An electron around a charged core in a spherical shell with Robin walls: local-energy bounds

In effective atomic units, H = −½∇² − 0.125/r⁴ − 1/r acts in the 3D continuum region 0.5 < r < 1, with ∂ψ/∂r = −0.25ψ at r = 0.5 and ∂ψ/∂r = ½ψ at r = 1. The core's polarizability is 0.25. Bound E, the second level with ℓ = 0, from both sides. Levels are counted within that sector.

Bounds, including intermediate ones, are rounded outwards (lower ones down, upper ones up). Gaps and shortfalls come from the printed numbers.

Since −0.125/r⁴ − 1/r ≥ −4, and the second level without it is at least 20.2, E ≥ 16.20.

Put r = 0.5 + ½x and write the radial function as f(x)/r. On 0 < x < 1,
  Hf = [−(2 + 8x + 12x² + 8x³ + 2x⁴)f″ − (4 + 6x + 6x² + 2x³)f]/(1 + 4x + 6x² + 4x³ + x⁴).
The boundary conditions are f′(0) = (7/8)f(0) and f′(1) = (3/4)f(1). Any such f with one simple node and a bounded local energy e = Hf/f is the second eigenfunction of H − e, with eigenvalue 0, so E lies between the extremes of e. The node is put at x = 4/7. For e to stay finite, f needs f″(4/7) = 0.

The simplest choice is f = 32512 + 28448x − 221556x² + 123473x³ + 5047x⁴ = (4 − 7x)(8128 + 21336x − 18051x² − 721x³). Then e = (189044 + 769416x + 1293972x² + 956966x³ + 360732x⁴ + 57732x⁵ + 1442x⁶)/(8128 + 53848x + 116061x² + 87603x³ − 17718x⁴ − 55194x⁵ − 20935x⁶ − 721x⁷), which is least near x = 0.50 and greatest at x = 0, so 14.49 ≤ E ≤ 23.26.

Degree 5 allows:
  f = (4 − 7x)(448 + 1176x − 331x² − 1241x³ + 560x⁴) = 1792 + 1568x − 9556x² − 2647x³ + 10927x⁴ − 3920x⁵,
  f′ = 1568 − 19112x − 7941x² + 43708x³ − 19600x⁴,
  f″ = −19112 − 15882x + 131124x² − 78400x³,
  (1 + 4x + 6x² + 4x³ + x⁴)·Hf = 31056 + 167636x + 112216x² − 493780x³ − 754634x⁴ − 91316x⁵ + 328204x⁶ + 158466x⁷ + 7840x⁸,
  e = (7764 + 55496x + 125172x² + 95606x³ − 21348x⁴ − 60188x⁵ − 23278x⁶ − 1120x⁷)/(448 + 2968x + 7061x² + 6283x³ − 1238x⁴ − 5354x⁵ − 1935x⁶ + 999x⁷ + 560x⁸).
Expand both polynomials in x^j(1 − x)^(8 − j):
j | numerator | denominator | ratio
0 | 7764 | 448 | 17.33
1 | 117608 | 6552 | 17.95
2 | 731036 | 40381 | 18.10
3 | 2446838 | 136065 | 17.98
4 | 4820102 | 271332 | 17.76
5 | 5691064 | 322712 | 17.64
6 | 3884518 | 218192 | 17.80
7 | 1366014 | 74256 | 18.40
8 | 178104 | 9792 | 18.19
The denominators are positive, so f has no other zero and e is a weighted mean of the ratios. Rows 0 and 7 prove 17.33 ≤ E ≤ 18.40.

The next level in the sector is Δ ≈ 59.4 higher. Polynomials that share a numerical solution's node, near x = 0.5695, are fitted to flatten e about its energy. Checked exactly, they give:
degree | lower | upper | gap/Δ | seconds
6 | 17.76 | 18.03 | 0.0045 | 0.01
8 | 17.9417 | 17.9471 | 9.1e-5 | 0.02
10 | 17.944452 | 17.944538 | 1.4e-6 | 0.03
12 | 17.9444908 | 17.9444968 | 1.0e-7 | 0.04

At E ≈ 17.944 the eigenfunction's series begins 1 + 0.875x − 5.49x² − 0.767x³ + 4.46x⁴ − 0.382x⁵, and f/1792 begins 1 + 0.875x − 5.33x² − 1.48x³ + 6.10x⁴ − 2.19x⁵. The printed f of degree 5 has ⟨r⟩ ≈ 0.7172, against 0.7185 for the eigenfunction (both uncertified). Its bounds are 0.018 Δ apart, while its mean energy is only 9.8e-6 Δ below E (from unrounded values). With the node held at 4/7, the fit of degree 12 gives only 17.77 ≤ E ≤ 18.23, a gap of 0.0077 Δ. The comparison bound falls short of the best upper bound by 0.029 Δ (potential's minimum).

Local-energy bounds on the same level with ∂ψ/∂r = −σψ at r = 1:
σ | lower | upper
0 | 18.923 | 18.924
1 | 20.871 | 20.872
10 | 32.777 | 32.778
∞ (ψ = 0) | 45.707 | 45.708